Finite-size gap criteria for a qutrit chain with a matrix-product ground state

On an infinite chain with the states |0⟩, |1⟩, |2⟩, Ω has amplitudes ⋯A(s₁)A(s₂)⋯, where
A(0) = [[1,1], [1,0]]
A(1) = [[1,0], [1,0]]
A(2) = [[1,0], [0,1]]
In H = Σhᵢ, each h projects 2 adjacent sites on the kernel of their density matrix in Ω. Bound the bulk gap Δ.

All bounds are rounded outwards (lower ones down, upper ones up). The percentage width comes from the printed bounds.

The entries of A(s₁)A(s₂) give the 2-site states that occur in Ω:
(1,1): 2|00⟩ + 2|01⟩ + |02⟩ + |10⟩ + |11⟩ + |12⟩ + |20⟩ + |21⟩ + |22⟩
(1,2): |00⟩ + |02⟩ + |10⟩ + |20⟩
(2,1): |00⟩ + |01⟩ + |02⟩ + |10⟩ + |11⟩ + |12⟩ + |20⟩ + |21⟩
(2,2): |00⟩ + |10⟩ + |22⟩
They span 4 of 9 dimensions. Products of length 2 span all 2×2 matrices and 3 sites have exactly 4 zero-energy states. So on any longer stretch those differ only by their end indices, and Ω is the infinite chain's only one. The range of h is the orthogonal complement, spanned by these orthogonal vectors (squared norms in brackets):
φ₁ = |02⟩ − |20⟩ (2)
φ₂ = |11⟩ − |12⟩ (2)
φ₃ = |00⟩ − |01⟩ − |10⟩ + |21⟩ (4)
φ₄ = |00⟩ + |01⟩ − |02⟩ + |10⟩ − |11⟩ − |12⟩ − |20⟩ + |21⟩ − 2|22⟩ (12)
φ₅ = 5|00⟩ − |01⟩ − 2|02⟩ − |10⟩ + 4|11⟩ + 4|12⟩ − 2|20⟩ − 7|21⟩ − 4|22⟩ (132)

H² is H plus anticommutators, and only those of overlapping terms can be negative. Projectors obey {h₁,h₂} ≥ −c(h₁ + h₂), where c² is the largest eigenvalue x < 1 of h₁h₂. Its distinct blocks with such an x above 0:
On the 27 states connected to |000⟩ h₁ and h₂ have ranks 15 and 15; x = 0.647
So c ≤ 0.805: H² ≥ (1 − 2c)H has coefficient −0.61 and fails.

Finite-size criteria. Let εₘ be the least nonzero level of m consecutive terms. Here ε₅ ≥ 0.0299, so for weights wⱼ the translates of (Σwⱼhⱼ)² sum to at least ε₅(Σwⱼ)²H/5, by Cauchy–Schwarz. That sum counts the products of terms n apart with weight qₙ = Σwⱼwⱼ₊ₙ. Compared with q₁H², it lacks only products of commuting terms, which are ≥ 0, and h² = h bounds its excess.
Knabe's flat weights: w = (1, 1, 1, 1, 1), q = (5, 4, 3, 2, 1), so 4H² + H ≥ (5²/5)·0.0299H, which is empty unless ε₅ > 1/5.
Gosset and Mozgunov's j(m + 1 − j): w = (5, 8, 9, 8, 5), q = (259, 224, 154, 80, 25), so 224H² + 35H ≥ (35²/5)·0.0299H, which is empty unless ε₅ > 1/7.

The transfer map E(X) = ΣA(s)XA(s)ᵀ is [[3,1,1,1], [2,1,1,0], [2,1,1,0], [2,0,0,1]] on X₁₁,X₁₂,X₂₁,X₂₂. From x(x³ − 6x² + 5x + 2) = 0 its top eigenvalue is λ = 4.895, with left eigenvector L = [[1,0.3454], [0.3454,0.2567]] and right R = [[1,0.6908], [0.6908,0.5135]]. The next in modulus is 1.397, so the correlation length is 0.798.

Upper bound. Superpose, with phases zˣ = e^(ikx), the states in which site x has B in place of A, where B(0) = 2e₁₁ + 2e₂₂, B(1) = 4e₁₁ − e₂₂, B(2) = 3e₁₂ in matrix units eᵢⱼ. A term of H feels only the copies with B under it, and each φ contributes (from unrounded λ, L and R, here and below):
φ | N = ⟨φ|BA + zAB⟩ | tr(N†LNR)/‖φ‖²
φ₁ | (−1−2z)e₁₁ + 3ze₁₂ + (2+z)e₂₂ | 0.57283 + 0.062236 cos k
φ₂ | 4ze₁₁ − 3ze₁₂ + (−1+4z)e₂₁ + (1−3z)e₂₂ | 3.9524 − 0.42430 cos k
φ₃ | −e₁₁ + (−2+3z)e₁₂ + (1−4z)e₂₁ − ze₂₂ | 1.9793 − 0.87889 cos k
φ₄ | (−2+6z)e₁₁ − 11ze₁₂ + (4+4z)e₂₁ + (−1−9z)e₂₂ | 1.3444 + 0.20661 cos k
φ₅ | (5−12z)e₁₁ + (−6+5z)e₁₂ + (5+20z)e₂₁ + (−8+9z)e₂₂ | 0.76588 − 0.067984 cos k
The sum 8.615 − 1.102 cos k, over λ²tr(LR) = 38.56, is the energy per site: 0.1948 at k = 0. Less their component 1.63 along Ω, copies 0,1,2,3 sites apart overlap by 0.557, 0.151, 0.000970, 0.000729, and the Fourier sum of all overlaps is the squared norm per site, 0.8622. So Δ ≤ 0.226. The single mode Σₓe^(ikx)(Oₓ − ⟨O⟩)Ω with O = |1⟩⟨1| and k = π gives 0.490. Optimizing B on 1, 2, 3, 4, 5 sites (8, 24, 72, 216, 648 parameters, 2 s) gives Δ ≤ 0.223, 0.204, 0.203, 0.203, 0.203 at k = 0.

The lower bounds from each length follow, but no length makes a finite-size criterion positive. A semidefinite program also finds a γ for which H² − γH splits into positive m-term pieces and positive distant products, so Δ ≥ γ.
m | largest matrix | εₘ ≥ | unknowns in the program | γ | seconds
2 | 27 | 0.1959 | 15 | fails (≈ −0.37) | 0.01
3 | 81 | 0.0756 | 276 | fails (≈ −0.045) | 0.2
4 | 243 | 0.0390 | 3003 | 0.0120 | 10
5 | 729 | 0.0299 | – | not run | 0.4

So 0.0120 ≤ Δ ≤ 0.203, a width of 94% of the upper bound.

Multiplying A(1) by t and rebuilding h gives these brackets, from γ on 3 terms and B on 4 sites:
t | correlation length | Δ
1/3 | 0.999 | 0 to 0.267
1/2 | 0.955 | 0 to 0.258
1 | 0.798 | 0 to 0.203
2 | 0.564 | 0.0559 to 0.0990
3 | 0.442 | 0.0453 to 0.0493